Cutting a C₁₄H₁₂ hydrocarbon with two hexagons into fragments: lower bounds in the Hubbard model

The molecule is C₁₄H₁₂, with the SMILES C=C1C=CC(=C)C(C2=CC=CC=C2)=C1. Its 14 carbons, numbered in that order, have one π orbital each, and the 15 bonds are 1–2–3–4–5–6, 7–8–…–13, 2–14, 5–7, 7–14 and 8–13. The Hamiltonian is H = −t Σ hᵢⱼ + U Σ nᵢ↑nᵢ↓, where hᵢⱼ = Σσ (c†ᵢσ cⱼσ + h.c.) hops along a bond. Here t = 1 and U = 4, so energies are in units of t.

We bound E₀, the lowest energy of this finite lattice model with 14 π electrons, using interacting pieces of at most six atoms.

Bounds are rounded outwards (lower ones down, upper ones up), unless marked “about”. Gaps and percentages come from the printed numbers.

From above, the best determinant found, which breaks spin symmetry with |n↑ − n↓| up to 0.89, gives −6.937 and a matrix-product state of bond dimension 200 gives E₀ ≤ −8.518, with a hopping energy of −14.5. For a lower bound, put xᵢ = nᵢ − 1 and qᵢ = xᵢ²/2. Since Σxᵢ = 0, the on-site terms equal 4Σqᵢ. If H is cut into pieces, E₀ is at least the sum of their lowest eigenvalues, each taken over all electron numbers N and spins S (Anderson's bound).

Start with the stars (an atom and its neighbours). A piece that lies inside a larger one is dropped. Each term is shared equally among those of the 12 pieces that contain it. Like pieces share a row.

piece | how many | N, S | energy ≥
−h₁₂ − (1/2)(h₂₃ + h₂,₁₄) + 4q₁ + (4/3)(q₂ + q₃ + q₁₄) | 1 | 4, 1 | −1.4082
−(1/2)(h₂₃ + h₃₄) + (4/3)(q₂ + q₃ + q₄) | 5 | 3, 1/2 | −0.7932
−(1/2)(h₂,₁₄ + h₇,₁₄) + (4/3)(q₂ + q₁₄) + q₇ | 3 | 3, 1/2 | −0.8247
−(1/2)(h₄₅ + h₅₇) − h₅₆ + (4/3)(q₄ + q₅) + 4q₆ + q₇ | 1 | 4, 1 | −1.4254
−(1/2)(h₅₇ + h₇₈ + h₇,₁₄) + (4/3)(q₅ + q₁₄) + q₇ + q₈ | 2 | 4, 1 | −1.1152

So E₀ ≥ −1.4082 − 5×0.7932 − 3×0.8247 − 1.4254 − 2×1.1152 = −11.5041. The pieces' ground states disagree: ⟨h₄₅⟩ is 0.76 in {4, 5, 6, 7} but 1.22 in {3, 4, 5} (the symmetry-averaged trial state has 0.76), and ⟨q₇⟩ is 0.056 in {4, 5, 6, 7} but 0.179 in {5, 7, 8, 14} (the trial state has 0.122). Moving a little of a term to the piece where it contributes the higher energy raises the sum.

The next table tunes the shares, then adds a free-electron piece that spans the whole graph (its minimum is −Σ|one-electron levels|), and then lets overlapping pieces trade terms Sᵢ·Sⱼ, xᵢxⱼ and longer hops that cancel in the sum. A linking piece is a bond that those rings miss, with its neighbours if that makes at most six.

pieces | how many | atoms in each | equal | tuned | free piece | trades | gap/hopping energy | seconds
bonds | 15 | 2 | −19.21 | −19.11 | −14.91 | −14.91 | 44% | 1.7
stars | 12 | 3–4 | −11.51 | −10.01 | −10.01 | −9.93 | 9.7% | 3.4
connected triples | 20 | 3 | −12.66 | −11.50 | −11.35 | −11.29 | 19% | 7.8
hexagons with linking pieces | 5 | 4–6 | −10.42 | −9.30 | −9.30 | −9.17 | 4.5% | 15
connected sets of four | 29 | 4 | −12.45 | −9.75 | −9.75 | −9.45 | 6.4% | 24
bonds with all their neighbours | 13 | 4–6 | −11.22 | −9.48 | −9.48 | −9.23 | 4.9% | 25

For the hexagons with linking pieces, the three steps remove 59%, 0% and 7% of the equal shares' gap. Without the free piece, the tuned bonds do worse than simply dropping U, which gives about −18.33.

Here is a whole certificate on the hexagons with linking pieces, with the shares from the column “tuned” rounded. A piece's slack is its mean in the trial state less its bound.

piece | copies | N, S | energy ≥ | slack
−h₁₂ − 0.45h₂₃ − 0.6h₂,₁₄ + 4q₁ + 3.25q₂ − 0.05q₃ + 0.15q₁₄ | 1 | 3, 1/2 or 5, 1/2 | −1.332 | 0.089
−0.55h₂₃ − 0.4(h₂,₁₄ + h₄₅) − h₃₄ + 0.05h₅₇ − 0.25h₇,₁₄ + 0.75q₂ + 4.05q₃ + 3.9q₄ − 0.05q₅ − 0.1q₇ + 2.4q₁₄ | 1 | 6, 0 | −1.569 | 0.207
−0.6h₄₅ − h₅₆ − 0.55h₅₇ + 0.1q₄ + 4.2q₅ + 4q₆ − 0.05q₇ | 1 | 4, 1 | −1.296 | 0.098
−0.5(h₅₇ + h₈₉ + h₈,₁₃) − h₇₈ − 0.75h₇,₁₄ − 0.15q₅ + 4.15q₇ + 3.85q₈ + 0.3(q₉ + q₁₃) + 1.45q₁₄ | 1 | 6, 0 | −1.968 | 0.306
−0.5(h₈₉ + h₈,₁₃) − (h₉,₁₀ + h₁₀,₁₁ + h₁₁,₁₂ + h₁₂,₁₃) + 0.15q₈ + 3.7(q₉ + q₁₃) + 4(q₁₀ + q₁₁ + q₁₂) | 1 | 6, 0 | −3.144 | 0.090

So E₀ ≥ −1.332 − 1.569 − 1.296 − 1.968 − 3.144 = −9.309. The slacks add up to 0.790, which is this certificate's gap up to rounding, and 39% of that lies in the piece on {5, 7, 8, 9, 13, 14}. The best entry in the table of all the cuts gives −9.17 ≤ E₀ ≤ −8.518.